Extinction rate of a population with infection, coalescence and death by crowding

Each site of an infinite chain is empty (0) or holds a particle (1). Strings of adjacent sites change as follows:
1 → 0 at rate 1
10 → 11 and 01 → 11 at rate 1 each
11 → 10 and 11 → 01 at rate 1 each
111 → 101 at rate 0.75
Bound the gap α above the empty state: the supremum of the rates at which the mean particle number decays exponentially from every finite start.

Bounds are rounded outwards (lower ones down, upper ones up). The percentage width comes from the printed bounds.

Let [w] count the occurrences of a pattern w, with * for any site, and let a prime denote the expected rate of change. Empty sites can be eliminated, as in [10] = [1] − [11]. Then
[1]′ = [1] − 4[11] − 0.75[111]
[11]′ = 2[1] − 6[11] + 2[1*1] − 5.5[111]
[1*1]′ = 2[11] − 2[1*1] − 4[111] + 2[1**1] − 2[1*11] − 2[11*1] − 1.5[1111]
[111]′ = 2[11] + 2[1*1] − 11.75[111] + [1*11] + [11*1] − 5.5[1111]

Lower bounds. These equations need not close. It is enough to find a combination F, at least a multiple of the particle number, with F′ ≤ −γF in every finite configuration; then α ≥ γ.
- F = [1] has F′ = [1] − 4[11] − 0.75[111]. On the configurations 1, 11, 101, 111, 1001, 1011, 1101, 1111, −F′/F is −1.00, 1.00, −1.00, 1.92, −1.00, 0.33, 0.33, 2.38. In general −F′ + F = 4[11] + 0.75[111] ≥ 0, which does not show decay.
- F = 2[1] − [11] = [1] + [01] has F′ = −2[11] − 2[1*1] + 4[111]. On the configurations 1, 11, 101, 111, 1001, 1011, 1101, 1111, −F′/F is 0, 0.67, 0.50, 0.50, 0, 0.80, 0.80, 0.40. In general −F′ = 2[011] + 2[101] ≥ 0, which does not show decay.
- F = 30[1] − 20[11] − 5[1*1] + 8[111] = 13[1] + 9[01] + 5[001] + 3[010] has F′ = −10[1] + 6[11] − 14[1*1] + 13.5[111] − 10[1**1] + 18[1*11] + 18[11*1] − 36.5[1111]. On the configurations 1, 11, 101, 111, 1001, 1011, 1101, 1111, −F′/F is 0.33, 0.35, 0.62, 0.35, 0.50, 0.46, 0.46, 0.51. In general −F′ − 0.33F = 0.1[1] + 0.18[11] + 0.35[0011] + 8[0101] + 0.07[0110] + 10[1001] + 7.65[1010] + 10.43[1111] ≥ 0, so α ≥ 0.33.

Upper bounds. Ending the process once its particles span more than 3 sites only speeds the decay. The shapes 1, 11, 101, 111 then have the generator G = [[−3,2,0,0], [4,−6,0,2], [2,0,−6,2], [0,4,3.75,−9.75]]. The vector f = (15, 16, 10, 11) has −Gf = (13, 14, 8, 5.75) ≤ 0.875f, so α ≤ 0.875. Widths 2, 4, 6, 9, 12 with f optimized give 1.30, 0.656, 0.502, 0.436, 0.4190 (the last in 4 s).

An F with F′ ≥ −γF likewise gives α ≤ γ. Linear programs over the patterns up to each length, verified in integers, give:
length | α ≥ | α ≤ | seconds
1 | fails (≈ −1.0) | 3.75 | 0.2
2 | none | 1.25 | 0.2
3 | 0.339 | 0.758 | 0.2
4 | 0.396 | 0.564 | 0.2
5 | 0.4090 | 0.491 | 0.3
6 | 0.4117 | 0.458 | 0.7
8 | 0.4129 | 0.430 | 11

So 0.4129 ≤ α ≤ 0.4190, a width of 1.5% of the upper bound. Of the lengths tried, 3 is the first to prove exponential extinction.